Smearing bounds for a quantum plasma of three species

Point charges Z fill space on a rigid background of charge density −3/(4πr_s³), with Coulomb forces, in Hartree units. We bound the ground-state energy per particle, ε, at r_s = 0.05, 0.3, 2 and 6.

Species | Fixed share | Z | Mass | Statistics
A | 0.7 | 2 | 1 | Fermi, one flavour
B | 0.1 | 4 | 4 | Bose
C | 0.2 | 5 | 5 | Fermi, one flavour

Bounds are rounded outwards (lower ones down, upper ones up) unless marked "about", and each species' trial energy is rounded up. Gaps come from the printed numbers.

Following Lieb and Narnhofer, smear each charge over a radius R, with a share Q(y) of it within yR. By Newton's theorem that lowers the repulsion, and with the self-energies Z²α/R added the electrostatic energy is positive. Here α = (1 + ∫₀¹Q²/y² dy)/2. The background costs ZβR²/(2r_s³) more, with β = ∫₀¹y² dQ. The best R = r_s∛(Zα/β) bounds the potential energy by −cZ^(5/3)/r_s, where c = (3/2)∛(α²β).

(a) The density ∝ (1 + y³)(1 − y³) has Q = (3/2)y³ − (1/2)y⁹, so Q²/y² = (9/4)y⁴ − (3/2)y¹⁰ + (1/4)y¹⁶. Then 2α = 1 + 9/20 − 3/22 + 1/68 = 1242/935, and β = 9/10 − 9/22 = 27/55. So ∛(α/β) = 1.106 and c ≤ 0.9008.

(b) The density ∝ y(1 + 5y)(1 − y) has Q = (15/13)y⁴ + (48/13)y⁵ − (50/13)y⁶, so Q²/y² = (225/169)y⁶ + (1440/169)y⁷ + (804/169)y⁸ − (4800/169)y⁹ + (2500/169)y¹⁰. Then 2α = 1 + 225/1183 + 180/169 + 268/507 − 480/169 + 2500/1859 = 50300/39039, and β = 10/13 + 240/91 − 75/26 = 95/182. So ∛(α/β) = 1.073 and c ≤ 0.9009.

(c) The density ∝ (1 + 4y³)(1 − y³)/y² has Q = (28/33)y + (7/11)y⁴ − (16/33)y⁷, so Q²/y² = 784/1089 + (392/363)y³ − (455/1089)y⁶ − (224/363)y⁹ + (256/1089)y¹². Then 2α = 1 + 784/1089 + 98/363 − 65/1089 − 112/1815 + 256/14157 = 14838/7865, and β = 28/99 + 14/33 − 112/297 = 98/297. So ∛(α/β) = 1.419 and c ≤ 0.9970.

The uniform ball has α = β = 3/5 and c = 9/10, the best of these. Here ⟨Z^(5/3)⟩ = 0.7 × 3.1748 + 0.1 × 10.079 + 0.2 × 14.620 = 6.1543, which one radius for all would raise to ∛(⟨Z²⟩²⟨Z⟩) = ∛(9.4² × 2.8) = 6.2778. Ideal Fermi seas bound the kinetic energy by (0.7 × 0.69608 + 0.2 × 0.060391)/r_s² = 0.49933/r_s². From above, fermions take the best of a Fermi sea and a polarized determinant of Gaussians on a bcc lattice while bosons take a Bogoliubov state or a bcc crystal of Gaussians. The species are either mixed but independent, or apart in neutral domains, and the table has each one's energy per particle.

r_s | 0.05 | 0.3 | 2 | 6
ε ≥, uniform balls of one radius | 86.7 | −13.29 | −2.701 | −0.9278
ε ≥, (a) | 88.8 | −12.94 | −2.648 | −0.9101
ε ≥, (b) | 88.8 | −12.94 | −2.648 | −0.9102
ε ≥, (c) | 77.0 | −14.91 | −2.944 | −1.0088
ε ≥, uniform balls with R ∝ ∛Z | 88.9 | −12.92 | −2.645 | −0.9093
A mixed | 249.4 (sea) | 2.89 (sea) | −0.600 (crystal) | −0.2740 (crystal)
B mixed | −44.2 (crystal) | −12.28 (crystal) | −2.159 (crystal) | −0.7480 (crystal)
C mixed | −106.1 (crystal) | −25.52 (crystal) | −4.328 (crystal) | −1.4878 (crystal)
ε ≤, mixed | 149.0 | −4.30 | −1.501 | −0.5641
A apart | 405.4 (sea) | 6.17 (sea) | −0.678 (crystal) | −0.3299 (crystal)
B apart | −67.4 (Bogoliubov) | −20.96 (crystal) | −3.984 (crystal) | −1.4025 (crystal)
C apart | −128.9 (crystal) | −34.53 (crystal) | −6.017 (crystal) | −2.0808 (crystal)
ε ≤, apart | 251.3 | −4.68 | −2.076 | −0.7873
best gap/(0.9⟨Z^(5/3)⟩/r_s) | 54% | 45% | 21% | 13%

With each species in its own neutral domain, the kinetic bound becomes about 0.79746/r_s², so ε ≥ 208.2 at r_s = 0.05. That exceeds the upper bound, so there they don't separate in that way.